A Delsarte–Yudin test of the axes through an extended cyclic code of length 7 and dimension 3 over GF(5) as a ground state of exp(−4r²) on ℝP²⁷

N = 125 undirected axes in ℝ²⁸ act as classical particles. Two at an angle θ have the distance r = sin θ. The energy E sums exp(−4r²) over all 7750 pairs, and E₀ is its minimum. The candidate is the axes through the sequences of length 6 over GF(5) that obey the linear recurrence with characteristic polynomial z³ + 3z² + 2z + 4, each followed by its sum, with each symbol replaced by a vertex of a regular simplex in ℝ⁴ centred at 0 and the whole vector normalized.

Bounds are rounded outwards (lower ones down, upper ones up). Unlike other decimals, differences from a bound (also as percentages) use its printed value.

Words that differ in w places have the inner product 1 − (5/28)w. The code is linear, and listing it gives each word's partners as 12 at w = 4, 48 at w = 5, 36 at w = 6, 28 at w = 7. For axes these inner products are squared.

With t = cos²θ, a pair has f(t) = exp(4t − 4). The zonal polynomials of ℝP²⁷ are P₁ = (28t − 1)/27, P₂ = (320t² − 60t + 1)/261, P₃ = (13056t³ − 5440t² + 480t − 5)/8091, … Decimals are calculated from unrounded values, and then rounded.
t | partners n | f | P₁ | P₂ | P₃
1/196 | 36 | 0.01869327 | −2/63 | 562/208887 | −0.00033258
9/784 | 48 | 0.01917627 | −19/756 | 1697/1253322 | −2.3104×10⁻⁵
1/16 | 28 | 0.02351775 | 1/36 | −1/174 | 37/43152
4/49 | 12 | 0.02538824 | 1/21 | −471/69629 | 0.00062223
So E/N = ½ Σ n f = 1.278287. The candidate's structure factors S_k = 1 + Σ n P_k are S₁ = 0, S₂ = 6625/7203, S₃ = 1.0184, so it's a 1-design. Any configuration's S_k are sums of squares, and for h = Σ c_k P_k,
2E/N = 125c₀ − h(1) + Σ n (f − h) + Σ_(k≥1) c_k S_k.
A bound needs h ≤ f and c₁, c₂, … ≥ 0.

Interpolating f at its own 1/196, 1/196, 9/784, 9/784, 1/16, 1/16, 4/49, 4/49 gives Newton coefficients 0.01869327, 0.07477307, 0.1508259, 0.2019577, 0.2110415, 0.1738053, 0.1196103, 0.06998764, and h = 0.02159247 + 0.1075583 P₁ + 0.2201375 P₂ + 0.258133 P₃ + 0.1994231 P₄ + 0.1068326 P₅ + 0.03768211 P₆ + 0.006672041 P₇. It proves E₀/N ≥ 0.8705, and misses the candidate by (c₂S₂ + c₃S₃ + c₄S₄ + c₅S₅ + c₆S₆ + c₇S₇)/2 ≈ 0.408.

With S₁ = 0 the 124 partners have the mean t = 97/3472, so Jensen's inequality suggests a tangent nearby. At t = 1/30, f = 0.02092801 and f′ = 0.08371205, so the tangent is h = 0.02112733 + 0.08072234 P₁. The slack f − h = (t − 1/30)² f⁽²⁾(ξ)/2 is nonnegative, like every derivative of f. Hence E₀/N ≥ (125c₀ − h(1))/2 ≈ (125 × 0.02112733 − 0.1018497)/2, and
1.26953 ≤ E₀/N ≤ 1.27829.

These bounds differ by 0.00876, which is 15% of the 0.0604 saved over random positions. Of the slack, 26.4% comes from t = 1/196, 21.3% from t = 9/784, 23.7% from t = 1/16 and 28.6% from t = 4/49. The candidate is not a ground state: numerical descent reaches a verified E/N ≤ 1.27145, which is below the candidate's E/N by 0.00684, or 78% of the gap. So 1.26953 ≤ E₀/N ≤ 1.27145.